When does a star of 30 + 2 + 3 relativistic bosons with masses 1, 2 and 6 collapse?

In the 3D continuum, H = Σ √(pᵢ² + mᵢ²) − GΣ mᵢmⱼ/rᵢⱼ, with ħ = c = 1. The bosons are 30 of mass 1 (A), 2 of mass 2 (B) and 3 of mass 6 (C). Bound G*, the coupling beyond which H has no lower bound.

Final and intermediate bounds are rounded outwards (lower ones down, upper ones up), with each t rounded up. Gaps come from the printed bounds.

1. Sharing out the pairs. By Kato's inequality, √(p² + m²) ≥ |p| ≥ 2/(πr) about any point. Split each pair's attraction between its two ends, and call a particle's total its load. Then H ≥ 0 if G times every load is at most 2/π. In units of G, the strengths total 435 for AA, 4 for BB, 108 for CC, 120 for AB, 540 for AC and 72 for BC.
Split evenly, each A carries (435 + 0.5·120 + 0.5·540)/30 = 25.5, B carries (4 + 0.5·120 + 0.5·72)/2 = 50 and C carries (108 + 0.5·540 + 0.5·72)/3 = 138. So G* ≥ 2/(π·138) ≥ 0.00461.
If A takes all of AB, A takes all of AC and B takes 0.97 of BC, each A carries (435 + 120 + 540)/30 = 36.5, B carries (4 + 0.97·72)/2 = 36.92 and C carries (108 + 0.03·72)/3 = 36.72. So G* ≥ 2/(π·36.92) ≥ 0.01724.

2. A collapsing state. √(p² + m²) ≤ |p| + m, and e^(−ar) has ⟨|p|⟩ = 8a/(3π). Clouds from e^(−ar) and e^(−br) have ⟨1/r₁₂⟩ = ab(a² + 3ab + b²)/(a + b)³, which is 5a/8 at a = b. Put A in e^(−λr), B in e^(−3λr) and C in e^(−6λr). The kinetic energy is at most the rest mass plus 432λ/(3π). The attraction is Gλ times 435·5·1/8 + 4·5·3/8 + 108·5·6/8 + 120·3·(1² + 3·3 + 3²)/4³ + 540·6·(1² + 3·6 + 6²)/7³ + 72·3·6·(3² + 3·3·6 + 6²)/9³ ≥ 1486.7. If that wins, ⟨H⟩ → −∞ as λ grows, so G* ≤ 432/(3π·1486.7) ≤ 0.03084.

Result: 0.01724 ≤ G* ≤ 0.03084. Relative to the upper bound, 0.03084, the gaps are 85.1% (even split) and 44.1% (tuned split).

Below collapse, use √(p² + m²) ≥ t|p| + m√(1 − t²) with t ≥ πG·load/2, so that t|p| cancels each load. From above, ⟨√(p² + m²)⟩ ≤ √(⟨p²⟩ + m²). At G = 0.01, t = 0.574, 0.580, 0.577 puts the lowest energy above 30·√(1 − 0.574²) + 4·√(1 − 0.580²) + 18·√(1 − 0.577²) ≥ 42.52. Step 2's state at λ = 0.27 puts it below 30·√(0.27² + 1²) + 2·√(0.81² + 2²) + 3·√(1.62² + 6²) − 0.01·0.27·1486.7 ≤ 50.03, against the rest mass 52.

Second case. The bosons are 30 of mass 2 (A), 2 of mass 3 (B) and 3 of mass 4 (C).

1. Sharing out the pairs. In units of G, the strengths total 1740 for AA, 9 for BB, 48 for CC, 360 for AB, 720 for AC and 72 for BC.
Split evenly, each A carries (1740 + 0.5·360 + 0.5·720)/30 = 76, B carries (9 + 0.5·360 + 0.5·72)/2 = 112.5 and C carries (48 + 0.5·720 + 0.5·72)/3 = 148. So G* ≥ 2/(π·148) ≥ 0.00430.
If A takes 0.56 of AB, A takes 0.82 of AC and B takes none of BC, each A carries (1740 + 0.56·360 + 0.82·720)/30 = 84.4, B carries (9 + 0.44·360)/2 = 83.7 and C carries (48 + 0.18·720 + 72)/3 = 83.2. So G* ≥ 2/(π·84.4) ≥ 0.00754.

2. A collapsing state. Put A in e^(−3λr), B in e^(−4λr) and C in e^(−5λr). The kinetic energy is at most the rest mass plus 904λ/(3π). The attraction is Gλ times 1740·5·3/8 + 9·5·4/8 + 48·5·5/8 + 360·3·4·(3² + 3·3·4 + 4²)/7³ + 720·3·5·(3² + 3·3·5 + 5²)/8³ + 72·4·5·(4² + 3·4·5 + 5²)/9³ ≥ 6069.1. If that wins, ⟨H⟩ → −∞ as λ grows, so G* ≤ 904/(3π·6069.1) ≤ 0.01581.

Result: 0.00754 ≤ G* ≤ 0.01581. Relative to the upper bound, 0.01581, the gaps are 72.8% (even split) and 52.3% (tuned split).

At G = 0.005, t = 0.663, 0.658, 0.654 puts the lowest energy above 60·√(1 − 0.663²) + 6·√(1 − 0.658²) + 12·√(1 − 0.654²) ≥ 58.51. Step 2's state at λ = 0.19 puts it below 30·√(0.57² + 2²) + 2·√(0.76² + 3²) + 3·√(0.95² + 4²) − 0.005·0.19·6069.1 ≤ 75.15, against the rest mass 78.

Third case. The bosons are 30 of mass 2 (A), 2 of mass 3 (B) and 3 of mass 10 (C).

1. Sharing out the pairs. In units of G, the strengths total 1740 for AA, 9 for BB, 300 for CC, 360 for AB, 1800 for AC and 180 for BC.
Split evenly, each A carries (1740 + 0.5·360 + 0.5·1800)/30 = 94, B carries (9 + 0.5·360 + 0.5·180)/2 = 139.5 and C carries (300 + 0.5·1800 + 0.5·180)/3 = 430. So G* ≥ 2/(π·430) ≥ 0.001480.
If A takes 0.83 of AB, A takes 0.96 of AC and B takes all of BC, each A carries (1740 + 0.83·360 + 0.96·1800)/30 ≤ 125.6, B carries (9 + 0.17·360 + 180)/2 = 125.1 and C carries (300 + 0.04·1800)/3 = 124. So G* ≥ 2/(π·125.6) ≥ 0.005068.

2. A collapsing state. Put A in e^(−2λr), B in e^(−3λr) and C in e^(−7λr). The kinetic energy is at most the rest mass plus 696λ/(3π). The attraction is Gλ times 1740·5·2/8 + 9·5·3/8 + 300·5·7/8 + 360·2·3·(2² + 3·2·3 + 3²)/5³ + 1800·2·7·(2² + 3·2·7 + 7²)/9³ + 180·3·7·(3² + 3·3·7 + 7²)/10³ ≥ 7781.3. If that wins, ⟨H⟩ → −∞ as λ grows, so G* ≤ 696/(3π·7781.3) ≤ 0.009491.

Result: 0.005068 ≤ G* ≤ 0.009491. Relative to the upper bound, 0.009491, the gaps are 84.4% (even split) and 46.6% (tuned split).

At G = 0.003, t = 0.592, 0.590, 0.585 puts the lowest energy above 60·√(1 − 0.592²) + 6·√(1 − 0.590²) + 30·√(1 − 0.585²) ≥ 77.53. Step 2's state at λ = 0.3 puts it below 30·√(0.6² + 2²) + 2·√(0.9² + 3²) + 3·√(2.1² + 10²) − 0.003·0.3·7781.3 ≤ 92.56, against the rest mass 96.